Certified bond orders and spin correlations of a C₁₂H₁₂ hydrocarbon with one square in the Hubbard model

The molecule is C₁₂H₁₂, with the SMILES C=CC(=C)C=CC(=C)C1=CC=C1. Its 12 carbons, numbered in that order, have one π orbital each, and the 12 bonds are 1–2–3–4, 5–6–7–8, 9–10–11–12, 3–5, 7–9 and 9–12. The Hamiltonian is H = −t Σ hᵢⱼ + U Σ nᵢ↑nᵢ↓, where hᵢⱼ = Σσ (c†ᵢσ cⱼσ + h.c.) hops along a bond. Here t = 1 and U = 6, so energies are in units of t.

Consider the lowest state of this finite lattice model with 12 π electrons and total spin S = Sᶻ = 0, or the equal mixture if there are several. We bound its expectation values of 11 local operators X, such as h₁₂, n₈↑n₈↓ and S₁·S₂. A bond's order is ⟨hᵢⱼ⟩/2.

Bounds are rounded outwards (lower ones down, upper ones up, after a tiny safety margin that can shift even round values). Ratios and percentages come from the printed numbers.

The Hückel levels are ±2.270, ±1.943, ±1.468, ±0.848, ±0.446 and 0 (twice), so 12 free electrons leave an open shell, with two in the two orbitals at 0. A Lanczos vector of spin 0 over 853,776 determinants shows that the lowest singlet has ⟨H⟩ ≤ −4.9448, against −3.8278 for the best determinant found, a correlation energy of 1.1170. So that singlet's ⟨X⟩ lies between the least and greatest values over all moments that obey its ceiling on ⟨H⟩, make ⟨A†B⟩ a positive semidefinite matrix, and have ⟨A†Z⟩ = 0 for Z = Σnᵢ − 12 and the total Sᶻ and S⁺. They are also invariant under spin rotations, particle–hole conjugation and the symmetry (10↔12). A and B run over 1, cᵢσ, nᵢ, nᵢ↑nᵢ↓, cᵢ↑cᵢ↓ and the spins Sᵢ and the families below, together with adjoints, spin-rotated images and i ↔ j.

level | added | moments | ⟨H⟩ ≥ | room under the ceiling | room/correlation energy | seconds for all X
1 | nᵢ↓cᵢ↑ on the 12 atoms | 346 | −6.1241 | 1.1793 | 106% | 3.0
2 | Sᶻᵢcⱼ↑ + S⁻ᵢcⱼ↓ on the 12 bonds; Sᶻᵢcₖ↑ + S⁻ᵢcₖ↓ on the 13 pairs i, k two bonds apart | 1128 | −5.0889 | 0.1441 | 13% | 22
3 | S⁺ᵢcⱼ↓ on the 12 bonds; c†ᵢσ cⱼσ′ and cᵢσ cⱼσ′ on the 12 bonds; three-site density matrices, ρ ⪰ 0 on the 15 connected triples | 1784 | −5.0734 | 0.1286 | 12% | 85
4 | stationarity conditions, ⟨[H, A†B]⟩ = 0, true of any eigenstate, for A and B of the form cᵢ↑ or nᵢ↓cᵢ↑ | 1849 | −5.0635 | 0.1187 | 11% | 130

Each end of each interval on ⟨X⟩ has its own verified certificate.

X | level 1 | level 2 | level 3 | level 4 | symmetry-averaged trial state
h₁₂ | [−0.52, 1.94] | [0.51, 1.48] | [0.542, 1.459] | [0.748, 1.112] | 1.043
h₂₃ | [−0.58, 1.78] | [0.10, 1.09] | [0.130, 1.037] | [0.229, 0.870] | 0.526
h₃₄ | [−0.55, 1.88] | [0.36, 1.38] | [0.403, 1.362] | [0.537, 1.097] | 0.963
h₃₅ | [−0.58, 1.80] | [0.18, 1.16] | [0.211, 1.116] | [0.287, 0.967] | 0.555
h₅₆ | [−0.55, 1.89] | [0.48, 1.41] | [0.507, 1.379] | [0.657, 1.134] | 0.969
h₁₂ − h₂₃ | [−1.76, 2.05] | [−0.38, 1.19] | [−0.321, 1.152] | [−0.091, 0.875] | 0.517
n₇↑n₇↓ | [0.00, 0.31] | [0.034, 0.129] | [0.036, 0.126] | [0.063, 0.100] | 0.073
n₈↑n₈↓ | [−0.01, 0.26] | [0.006, 0.087] | [0.007, 0.084] | [0.019, 0.057] | 0.039
S₁·S₂ | [−0.76, 0.76] | [−0.72, −0.30] | [−0.709, −0.346] | [−0.671, −0.368] | −0.613
S₂·S₃ | [−0.75, 0.75] | [−0.49, 0.10] | [−0.467, 0.086] | [−0.446, 0.067] | −0.174
S₁₀·S₁₂ | [−0.75, 0.75] | [−0.09, 0.23] | [−0.007, 0.225] | [0.011, 0.209] | 0.203

Level 4 proves that the spins on atoms 10 and 12 are ferromagnetically correlated. No level proves that bond 1–2 has a higher order than 2–3, as in the trial state. Subtracting level 4's intervals of h₁₂ and h₂₃ would give [−0.122, 0.883], 1.04 times as wide as bounding the difference itself. Stationarity narrows the intervals by 7% for S₂·S₃ up to 60% for h₁₂.

A worse trial state raises the ceiling. At level 3 the interval for h₂₃ then grows like this:

ceiling raised by | room | interval | width/√room
0 | 0.1286 | [0.130, 1.037] | 2.5
0.1 | 0.2286 | [0.013, 1.194] | 2.5
0.4 | 0.5286 | [−0.230, 1.493] | 2.4
2 | 2.1286 | [−1.008, 1.980] | 2.0

From the first row to the third, the width goes as the room to the power 0.45, near the ½ expected if the least energy at fixed ⟨X⟩ is quadratic in ⟨X⟩.